Building a superpotential for a Woods–Saxon well, one function at a time

In the continuum in three dimensions, H = −21∇² + V(r), in MeV and fm, with V(r) = −50/(1 + e^((r − 7)/0.8)). Bound the lowest level E with ℓ = 0 and with ℓ = 1 by factorizing H. Errors are relative to the binding energy.

Bounds are rounded outwards (lower ones down, upper ones up). Errors come from the printed numbers, unless stated otherwise.

For ℓ = 0 and any φ(r), let A = d/dr − 1/r + φ. On reduced radial functions H = 21A†A + L, where L = V + 21(φ′ + 2φ/r − φ²), so E ≥ inf L (Barta), as A†A ≥ 0. If the solution of Au = 0 has a finite norm and energy, it gives the upper bound ⟨L⟩. Maximizing inf L is a convex problem. Of 27 candidate terms, each step adds the one that does best and can be rounded and proved in interval arithmetic, with near ties going to the shorter formula. A few of the others, picked by rank, are compared with it, using unrounded and uncertified optima. The tables give each step's bounds, L at a few radii, and the time to round and prove the lower bound. Errors are measured from the middle of the node count's interval.

1. Alone, r/√(100 + r²) leaves an error of 3.6%. Using r/(100 + r²) instead would make it 1.2 times as large, and using r e^(−0.01r²) instead would make it 1.2 times as large. With φ = r/√(100 + r²), L = −50/(1 + e^(1.25r − 8.75)) + 63/√(100 + r²) − 21r²/(100 + r²) − 21r²/(100 + r²)^(3/2) ≥ −46.2, tightest at r ≈ 4.1. Here u = r exp(−√(100 + r²)).
2. Adding r e^(−0.04r²) removes 54% of the error. That gain would be 73% as large with r/√(25 + r²), under 1% with 1/√r and under 1% with a constant. With φ = 1.46r/√(100 + r²) − 0.07r e^(−0.04r²), L = −50/(1 + e^(1.25r − 8.75)) − 4.41e^(−0.04r²) + 0.1176r²e^(−0.04r²) + 91.98/√(100 + r²) − 0.1029r²e^(−0.08r²) + 4.2924r²e^(−0.04r²)/√(100 + r²) − 44.7636r²/(100 + r²) − 30.66r²/(100 + r²)^(3/2) ≥ −45.35, tightest at r ≈ 4.3. Here u = r exp(−1.46√(100 + r²) − 0.875e^(−0.04r²)).
3. Adding r/(25 + r²) removes 61% of the error. That gain would be 88% as large with r/√(25 + r²), 20% with e^(−0.1r) and 14% with 1/r. With φ = 0.4r/√(100 + r²) − 0.46r e^(−0.04r²) + 12.85r/(25 + r²), φ′ = 40/(100 + r²)^(3/2) + 0.0184(2r² − 25)e^(−0.04r²) − 12.85(5 + r)(r − 5)/(25 + r²)² and L ≥ −44.9, tightest at r ≈ 2.3 and 4.9.

A validated node count gives −44.6161 < E < −44.6160.
step | lower | error | upper | error | L(0.6) | L(1.9) | L(3.2) | L(4.7) | L(7) | time
1 | −46.2 | 3.6% | −43.4 | 2.7% | −43.8 | −44.5 | −45.7 | −45.8 | −27.3 | 50 ms
2 | −45.35 | 1.6% | −44.25 | 0.82% | −45.16 | −44.95 | −45.05 | −45.20 | −30.49 | 0.1 s
3 | −44.9 | 0.64% | −44.571 | 0.10% | −44.21 | −44.84 | −44.75 | −44.86 | −36.44 | 0.2 s

Refitting without one term multiplies the final unrounded error by 1.1 (r/√(100 + r²)), 3.4 (r e^(−0.04r²)) and 2.5 (r/(25 + r²)). At step 3 the dual optimum (uncertified), the lowest-energy distribution that these terms can't rule out, puts probabilities 0.586 and 0.414 at r ≈ 2.31 and 4.89. Its ⟨r⟩ ≈ 3.38 and ⟨V⟩ ≈ −48.5 compare with the true 3.30 and −48.5.

For ℓ = 1, L = V + 21(φ′ + 4φ/r − φ²).

1. Alone, r/√(100 + r²) leaves an error of 5.7%. Using r/(100 + r²) instead would make it 1.2 times as large, and using r e^(−0.01r²) instead would make it 1.3 times as large. With φ = 1.3r/√(100 + r²), L = −50/(1 + e^(1.25r − 8.75)) + 136.5/√(100 + r²) − 35.49r²/(100 + r²) − 27.3r²/(100 + r²)^(3/2) ≥ −41.9, tightest at r ≈ 4.6. Here u = r² exp(−1.3√(100 + r²)).
2. Adding r e^(−0.04r²) removes 26% of the error. That gain would be 70% as large with r/√(4 + r²). With φ = 1.4r/√(100 + r²) − 0.05r e^(−0.04r²), L = −50/(1 + e^(1.25r − 8.75)) − 5.25e^(−0.04r²) + 0.084r²e^(−0.04r²) + 147/√(100 + r²) − 0.0525r²e^(−0.08r²) + 2.94r²e^(−0.04r²)/√(100 + r²) − 41.16r²/(100 + r²) − 29.4r²/(100 + r²)^(3/2) ≥ −41.3, tightest at r ≈ 4.3 and ∞. Here u = r² exp(−1.4√(100 + r²) − 0.625e^(−0.04r²)).
3. Adding r/(25 + r²) removes 76% of the error. That gain would be 91% as large with r e^(−0.2r). The term r/√(100 + r²) drops out. With φ = −0.6r e^(−0.04r²) + 17.95r/(25 + r²), L = −50/(1 + e^(1.25r − 8.75)) − 63e^(−0.04r²) + 1.008r²e^(−0.04r²) − 7.56r²e^(−0.08r²) + 1884.75/(25 + r²) + 452.34r²e^(−0.04r²)/(25 + r²) − 7520.1525r²/(25 + r²)² ≥ −40.04, tightest at r ≈ 2.7 and 5.2.

A validated node count gives −39.6322 < E < −39.6321.
step | lower | error | upper | error | L(1) | L(2.8) | L(4) | L(5.3) | L(7) | time
1 | −41.9 | 5.7% | −38.5 | 2.9% | −36.8 | −39.4 | −41.4 | −40.9 | −26.2 | 50 ms
2 | −41.3 | 4.2% | −38.2 | 3.6% | −40.5 | −40.7 | −41.2 | −40.0 | −25.8 | 0.1 s
3 | −40.04 | 1.0% | −39.580 | 0.13% | −38.43 | −40.02 | −39.73 | −40.02 | −33.90 | 0.1 s

At step 3 the dual optimum (uncertified), the lowest-energy distribution that these terms can't rule out, puts probabilities 0.44 and 0.56 at r ≈ 2.74 and 5.21. Its ⟨r⟩ ≈ 4.12 and ⟨V⟩ ≈ −47.2 compare with the true 4.05 and −47.2.

These factorizations alone put the excitation energy between 4.53 and 5.32.